The spin of seven strongly repelling electrons on an eight-dot piece of the triangular lattice

The dots, with one orbital each, lie on a triangular grid:

 1   2   3
   4   5   6   7
         8

The 12 nearest-neighbour bonds are 1–2–3, 4–5–6–7, 1–4, 2–4, 2–5, 3–5, 3–6, 5–8 and 6–8. The Hamiltonian is H = −t Σ hᵢⱼ + U Σ nᵢ↑nᵢ↓, where hᵢⱼ = Σσ (c†ᵢσ cⱼσ + h.c.) hops along a bond. Here t = 1, so energies are in units of t.

This finite Hubbard model holds seven electrons, and E(S) is its lowest energy with total spin S. Which spin does the ground state have at large U, and from which U on can that be proved?

Each U that suffices for the proof is rounded up, as are bounds marked ≤. Ratios come from the printed numbers.

The one-electron levels are −3.431991, −1.734935, −0.303565, −0.191569, 0.669458, 1.200548, 1.855632 and 1.936422. The fully polarized state fills the lowest seven, for an energy of −1.9364 at any U. There is one hole, and the product of the matrix elements −t is negative around the loop through dots 1, 2 and 4, so Nagaoka's sign condition fails. Let T be the hopping, P project on states with no doubly occupied dot, and Q = 1 − P. At U = ∞ only PTP is left.

S | multiplets in P | in Q | lowest of T | lowest of PTP
1/2 | 112 | 2240 | −11.1326 | −2.9445
3/2 | 112 | 1232 | −10.1595 | −2.9150
5/2 | 48 | 168 | −7.2240 | −2.7355
7/2 | 8 | 0 | −1.9364 | −1.9364

The doublet wins at U = ∞, and since that state feels no repulsion, its energy E* ≈ −2.9445 is an upper bound at every U. For another spin, let γ be the height of PTP above E*, and κ the depth of T below E*, so that Q(H − E*)Q ≥ U − κ. With B = QTP, the Schur complement shows that this spin lies above E* once U > κ + ‖B(PTP − E*)⁻¹B†‖, and more crudely once U > κ + ‖B‖²/γ. For S = 3/2 the crude value is about 7.2150 + 23.36/0.0295. Keeping all of QHQ gives the exact U at which the spin passes E*. Each value is rounded up and verified (2.6 s in all), and covers every larger U. S = 7/2 has no states in Q, and stays above E*.

S | κ | γ | ‖B‖² | U that suffices: crude | with the resolvent | with all of QHQ
3/2 | 7.2150 | 0.0295 | 23.36 | 800 | 759 | 751
5/2 | 4.2795 | 0.2090 | 15.43 | 78.2 | 76.6 | 71.1

So the ground state is a doublet for every U ≥ 751. The crude test asks for 1.07 times that, and the resolvent for 1.01 times. The doublet's own energy is lower at finite U, and an upper bound found at one U holds for all smaller U. Using it in place of E* extends the proof a step at a time.

from U | E(1/2) ≤ | first other spin to reach it | proved down to U
751 | −2.9754 | 3/2 | 366
366 | −3.0079 | 3/2 | 238
238 | −3.0421 | 3/2 | 174
174 | −3.0780 | 3/2 | 136
136 | −3.1153 | 3/2 | 111
111 | −3.1538 | 3/2 | 92.4
92.4 | −3.1958 | 3/2 | 78.5
78.5 | −3.2402 | 3/2 | 67.7

Together these prove S = 1/2 for all U ≥ 67.7, where we stop. Uncertified values of E(S) − E*, for the spins that depend on U, are:

U | S = 1/2 | S = 3/2 | S = 5/2
10 | −2.107 | −1.958 | −1.099
20 | −1.128 | −1.036 | −0.500
50 | −0.463 | −0.409 | −0.086
100 | −0.232 | −0.191 | 0.060
200 | −0.116 | −0.081 | 0.134
500 | −0.046 | −0.015 | 0.179
1000 | −0.023 | 0.007 | 0.194

Other electron numbers N < 8 go the same way. Near ties at U = ∞ are left undecided.

N | E* | other S | κ | γ | ‖B‖² | U with the resolvent | with all of QHQ
2 | −5.6619 (S = 0) | 1 | −0.4950 | 0.4950 | 0.00 | 0 | 0
3 | −6.5128 (S = 1/2) | 3/2 | −1.0423 | 1.0423 | 0.00 | 0 | 0
4 | −6.6629 (S = 0) | 1 | 2.2396 | 0.1478 | 16.43 | 84 | 77.8
4 | the same | 2 | −1.0008 | 1.0008 | 0.00 | 0 | 0
5 | −6.2468 (S = 1/2) | 3/2 | 2.8473 | 0.2749 | 16.57 | 53.8 | 48
5 | the same | 5/2 | −1.2542 | 1.2542 | 0.00 | 0 | 0
6 | −4.984 (S = 0 or 1, within 0.01) | – | – | – | – | – | –